Is there a gap in a qubit chain with the move 0110 ↔ 1001 ↔ 1010?

Each site of an infinite chain has the states |0⟩, |1⟩, and H = Σhᵢ, where hᵢ acts on 4 consecutive sites as P₁ + P₂, with orthogonal projectors on
P₁: 2|0110⟩ − |1001⟩ + 2|1010⟩
P₂: the span of |0000⟩, |0111⟩, |1000⟩
Bound Δ, the infimum of the positive spectrum over all finite defects and domain walls between zero-energy states.

All bounds are rounded outwards (lower ones down, upper ones up). The percentage width comes from the printed bounds, as does the percentage after “at least”, which is rounded down.

The moves conserve the count N(1). Up to period 3, the repeating pattern on which no term acts is 1.

Upper bounds. H maps a finite defect in such patterns only to other shapes and positions of it, and any positive level among these is at least Δ. A search of hundreds of defects for low levels gave these examples:
- …111 001000 111…, …111 010000 111… and …111 0110000 111… form a closed class, which stays in place. On it 9H = [[19,−2,−2], [−2,31,4], [−2,4,31]]. Here the lowest level is (9 − 2√2)/3 ≤ 2.058.
- …111 000100 111…, …111 0000110 111… and …111 0001010 111… form a closed class, which stays in place. On it 9H = [[19,−2,−2], [−2,31,4], [−2,4,22]]. Here the lowest level is 2.
- …111 0 111… cannot move. On it H = 1.

On 5 sites, h₁+h₂ splits the strings on which it acts into connected classes:
00000 (and 1 more with this spectrum): 2
00001 (and 7 more with this spectrum): 1
00110 01001 01010 (and 3 more with this spectrum): [[4,−2,4], [−2,1,−2], [4,−2,4]]/9, eigenvalues 0 (×2), 1

On 7 sites, h₁+h₂+h₃+h₄ has these lowest classes:
0000100 (and 32 more with this spectrum): 1
0000110 0001001 0001010: [[13,−2,4], [−2,1,−2], [4,−2,4]]/9, eigenvalues 0, 1/3, 5/3
0001100 0010010 0010100 (and 4 more with this spectrum): [[4,−2,4], [−2,1,−2], [4,−2,4]]/9, eigenvalues 0 (×2), 1
0010110 0011001 0011010 0100101 0100110 0101001 0101010 (and 1 more with this spectrum): [[4,−2,4,0,0,0,0], [−2,5,−2,−2,0,4,0], [4,−2,8,0,−2,0,4], [0,−2,0,1,0,−2,0], [0,0,−2,0,5,−2,2], [0,4,0,−2,−2,5,−2], [0,0,4,0,2,−2,8]]/9, characteristic polynomial x³(81x² − 108x + 31)(81x² − 216x + 139), eigenvalues 0 (×3), (6 − √5)/9, (6 + √5)/9, (12 − √5)/9, (12 + √5)/9
0011000 0100100 0101000 (and 1 more with this spectrum): [[13,−2,4], [−2,1,−2], [4,−2,13]]/9, characteristic polynomial (x − 1)(9x² − 18x + 1), eigenvalues (3 − 2√2)/3, 1, (3 + 2√2)/3
0011011 0100111 0101011 (and 1 more with this spectrum): [[4,−2,4], [−2,10,−2], [4,−2,4]]/9, eigenvalues 0, 2/3, 4/3
the 11 strings connected to 0101100: eigenvalues 0 (×2), 0.0428, 0.289, 0.441, 0.918, …
the 11 strings connected to 0110110: eigenvalues 0 (×2), 0.0484, 0.359, 0.707, 0.931, …

Lower bounds. Let εₘ be the least nonzero level of m consecutive terms with open ends. Terms more than 3 apart commute, so their products are ≥ 0, and ‖h‖ ≤ 1. Squaring the block and adding its translates, as Knabe did, then gives Δ ≥ (mεₘ − 3²)/(m − 3), which no length below makes positive. More flexibly, a semidefinite program makes Σᵢⱼhᵢhⱼ/(m − |i − j|) − γΣhᵢ/m + Y⊗1 − 1⊗Y ≥ 0 on the block, where Y acts on the excited states of m − 1 terms, within each class of strings that they connect. Over all translates Y cancels and only distant products are missing, so H² ≥ γH and Δ ≥ γ.
m | largest matrix | εₘ ≥ | in the class of | unknowns in Y | γ | seconds
4 | 11 | 0.0428 | 0101100 | 50 | fails (≈ −0.84) | 0.08
5 | 23 | 0.0328 | 00110110 | 198 | fails (≈ −0.78) | 0.2
6 | 35 | 0.0318 | 001101100 | 759 | fails (≈ −0.42) | 0.5
7 | 69 | 0.0302 | 0011011011 | 2659 | 0.0616 | 9
8 | 124 | 0.0277 | 00101101100 | – | not run | 0.3
9 | 230 | 0.0277 | 000110110110 | – | not run | 0.6

What mattered at m = 7. Each version of that inequality is limited by a worst block state (uncertified), whose products at distance 0, 1, … add up to about the best γ, in units of its energy. With Y = 0 it has ≈0, 1, 47, 3, 2, 47, <1% of its energy on successive terms, whereas Y forces equal shares.
version | % of its energy in the leading parts of h | products by distance | γ
Y = 0 | P₁: 74, P₂: 26 | 1.000, ≈0, −0.151, −1.485, 0.001, 0.0001, ≈0 | none
no products beyond distance 3 | P₁: 88, P₂: 12 | 1.000, 0.0003, −0.671, −0.552 | none
full | P₁: 77, P₂: 23 | 1.0000, 0.0001, −0.3953, −0.5865, 0.0112, 0.0251, 0.0072 | 0.0616

So 0.0616 ≤ Δ ≤ 1, a width of 94% of the upper bound. The level ε₉ ≤ 0.0278, with 2, 33, 8, 3, 46, <1, 6, 2, <1% of its energy on successive terms, lies at least 54% below Δ: the ends put it inside the bulk gap.